Casimir bounds for spins 1/2 on a trivalent cage of 3 quadrilaterals and 6 pentagons

All 14 sites have spin s = 1/2. H = Σ J Sᵢ·Sⱼ over 21 bonds:
J = 1 on the path 1–2–…–14, 1–7, 1–13, 2–6, 3–14, 4–10, 5–9, 8–12, 11–14
Bound E₀, the lowest of its 16,384 energies, by splitting H into solvable pieces.

Bounds are rounded outwards (lower ones down, upper ones up). Gaps, the slack and its shares come from the printed numbers.

If H is a sum of pieces, E₀ is at least the sum of their lowest eigenvalues. S(A) sums the spins on the sites A, so S(A)² = Σ s(s+1) + 2Σ Sᵢ·Sⱼ. Two such spins of sizes a and b, coupled to c (written a ⊗ b → c), have S(A)·S(B) = [c(c+1) − a(a+1) − b(b+1)]/2. Images are under the 12 symmetries generated by (2 7)(3 8)(4 9)(12 14), (1 6)(4 14)(5 13)(9 12)(10 11) and (1 5 11)(2 4 14)(6 10 13)(7 9 12).

Minimizing each bond, E₀ ≥ −21×(1/2)×(1/2 + 1) = −15.75. That would need S₁·S(2,7,13) = −3×0.75 = −2.25, below its minimum −1.25.

A star is a site with some of its neighbours. A linear program shares the couplings among stars:
  0.5 S₁·S(2,7,13) ≥ −0.5×(1/2)×(3/2 + 1) = −0.625 [6 images]
  0.5 S₂·S(1,3,6) ≥ −0.5×(1/2)×(3/2 + 1) = −0.625 [6 images]
  0.5 S₃·S(2,4,14) ≥ −0.5×(1/2)×(3/2 + 1) = −0.625; likewise S₈·S(7,9,12)
Pairs in several pieces get their full J: 2×0.5 = 1 on 1–2, 1–13, 2–3 (and pairs equivalent by symmetry). So E₀ ≥ −6×0.625 − 6×0.625 − 2×0.625 = −8.75. Bicliques such as S(1,6)·S(2,7) gain nothing.

S(A)², S(B)² and S(A)·S(B) commute, so mixed pieces are solvable too, bonded or not:
  −(3/73) S(1,2,6)·S(3,4,14) + (1/146) S(1,2,6)² + (3/146) S(3,4,14)² is least at 3/2 ⊗ 3/2 → 3: −(3/73)×(9/4) + (1/146)×(15/4) + (3/146)×(15/4) = 3/292 [6 images]
  −(3/73) S(2,3)·S(1,4,5,13) + (3/292) S(2,3)² + (3/292) S(1,4,5,13)² is least at 1 ⊗ 2 → 3: −(3/73)×2 + (3/292)×2 + (3/292)×6 = 0 [12 images]
  −(3/146) S(1,13)·S(2,3,6) + (3/584) S(1,13)² + (1/146) S(2,3,6)² is least at 1 ⊗ 3/2 → 5/2: −(3/146)×(3/2) + (3/584)×2 + (1/146)×(15/4) = 3/584 [12 images]
  (32/73) S₁·S(2,7,13) + (21/292) S(2,7,13)² is least at 1/2 ⊗ 3/2 → 1: (32/73)×(−5/4) + (21/292)×(15/4) = −325/1168 [6 images]
  (42/73) S₂·S(1,3,6) + (7/73) S(1,3,6)² is least at 1/2 ⊗ 3/2 → 1: (42/73)×(−5/4) + (7/73)×(15/4) = −105/292 [6 images]
  (29/73) S₃·S(2,4,14) + (9/146) S(2,4,14)² is least at 1/2 ⊗ 3/2 → 1: (29/73)×(−5/4) + (9/146)×(15/4) = −155/584 [2 images]
  −(24/73) S₁·S₆ ≥ −(24/73)×(1/2)×(1/2) = −6/73; likewise S₅·S₁₀ and S₁₁·S₁₃
  −(6/73) S₁·S₁₀ ≥ −(6/73)×(1/2)×(1/2) = −3/146; likewise S₅·S₁₃ and S₆·S₁₁
  −(21/73) S₂·S₇ ≥ −(21/73)×(1/2)×(1/2) = −21/292; likewise S₄·S₉ and S₁₂·S₁₄
Pairs in several pieces get their full J: 42/73 + 32/73 + 3/146 + 2×1/73 − 3/146 − 3/73 = 1 on 1–2; 14/73 + 1/73 − 2×3/146 − 4×3/73 = 0 on 1–3; 2×3/146 − 3/73 = 0 on 1–4; 2×3/146 − 2×3/146 = 0 on 1–5; 2×14/73 + 2×1/73 − 4×3/146 − 24/73 = 0 on 1–6; 4×3/146 − 6/73 = 0 on 1–10; 21/146 − 3/146 − 3×3/73 = 0 on 1–12; 2×32/73 + 4×3/146 + 4×3/292 = 1 on 1–13; 42/73 + 29/73 + 2×3/73 + 2×3/146 + 2×1/73 − 3×3/73 = 1 on 2–3; 9/73 + 3/73 − 4×3/73 = 0 on 2–4; 2×21/146 − 21/73 = 0 on 2–7 (and pairs equivalent by symmetry). Subtract the squares' s(s+1) terms, (729/146)×(3/4) = 2187/584. So E₀ ≥ 6×3/292 + 12×3/584 − 6×325/1168 − 6×105/292 − 2×155/584 − 3×6/73 − 3×3/146 − 3×21/292 − 2187/584 = −2483/292.

Any state's mean energy bounds E₀ from above. A collinear state with 2, 4, 7, 9, 11, 13 down frustrates 3–14, 5–6, 8–12 and gives −18×0.25 + 3×0.25 = −3.75. In a coupled state Sᵢ acts as gᵢS(A) (projection theorem), with g = 1 at first. Joining A to B adds the energy K times the product S(A)·S(B), where K = Σ J gᵢgⱼ over the bonds between them:
  Align S(1,6) to 1: g = 1/2.
  Align S(2,7) to 1: g = 1/2.
  Align S(5,8,10) to 3/2: g = 1/3.
  Align S(11,13) to 1: g = 1/2.
  Align S(12,14) to 1: g = 1/2.
  S(5,8,10) with S₉, 3/2 ⊗ 1/2 → 1: product (2 − 3.75 − 0.75)/2 = −1.25, K = 3×1×(1/3) = 1, energy −1.25; g scales by (3.75 − 1.25)/2 = 5/4 and −1/4.
  S₃ with S(5,8,9,10), 1/2 ⊗ 1 → 3/2: product (3.75 − 0.75 − 2)/2 = 0.5, K = 0, energy 0; g scales by (0.75 + 0.5)/3.75 = 1/3 and 2/3.
  S(3,5,8,9,10) with S₄, 3/2 ⊗ 1/2 → 1: product (2 − 3.75 − 0.75)/2 = −1.25, K = 1×(1/3) + 2×1×(5/18) = 8/9, energy −10/9.
  S(1,6) with S(2,7), 1 ⊗ 1 → 0: product (0 − 2 − 2)/2 = −2, K = 4×1×(1/2)×(1/2) = 1, energy −2.
  S(11,13) with S(12,14), 1 ⊗ 1 → 0: product (0 − 2 − 2)/2 = −2, K = 4×1×(1/2)×(1/2) = 1, energy −2.
So E₀ ≤ −1.25 − 10/9 − 2×2 = −229/36, with S = 1 carried by S(3,4,5,8,9,10).

method | certified E₀ | relative gap to −6.9757
21 bonds | ≥ −15.7500 | 126%
+ 56 stars | ≥ −8.7500 | 25%
+ 3 bicliques | ≥ −8.7500 | 25%
53 pieces as above | ≥ −8.5035 | 22%
best mixed pieces found on pairs, ≤ 6 connected sites, stars or bicliques (<0.1 s) | ≥ −8.4847 | 22%
SDP, ⟨O†O⟩ ≥ 0 for O linear in the spins (14 moments, <0.1 s) | ≥ −12.6542 | 81%
SDP, O quadratic (306 moments, 0.3 s) | ≥ −7.3768 | 5.7%
collinear | ≤ −3.7500 | 46%
coupled | ≤ −6.3611 | 8.8%
diagonalization (blocks ≤ 1001, 0.7 s) | −6.9758 to −6.9757 | 0

Uncertified ⟨Sᵢ·Sⱼ⟩, averaged over images, in the ground state (coupled state in brackets): −0.449 (−0.461) on 1–2, −0.052 (0.000) on 1–13, −0.238 (−0.139) on 2–3. The last split's slack, −6.9757 + 8.5035 = 1.5278, divides among its pieces by how far their means in that state (from unrounded correlations) exceed their minima:
piece | mean | minimum | share with images
−(3/73) S(2,3)·S(1,4,5,13) + (3/292) S(2,3)² + (3/292) S(1,4,5,13)² | 0.041 | 0 | 32%
(32/73) S₁·S(2,7,13) + (21/292) S(2,7,13)² | −0.218 | −325/1168 | 24%
(29/73) S₃·S(2,4,14) + (9/146) S(2,4,14)² | −0.14 | −155/584 | 16%
−(3/73) S(1,2,6)·S(3,4,14) + (1/146) S(1,2,6)² + (3/146) S(3,4,14)² | 0.032 | 3/292 | 9%
(42/73) S₂·S(1,3,6) + (7/73) S(1,3,6)² | −0.340 | −105/292 | 8%
−(3/146) S(1,13)·S(2,3,6) + (3/584) S(1,13)² + (1/146) S(2,3,6)² | 0.0131 | 3/584 | 6%
−(6/73) S₁·S₁₀ | −0.004 | −3/146 | 3%
−(21/73) S₂·S₇ | −0.0644 | −21/292 | 1%
−(24/73) S₁·S₆ | −0.0787 | −6/73 | 1%

Diagonalization finds S = 1 for the ground state. It puts other total spins, led by 0, above −6.9150, so at least 0.0607 higher.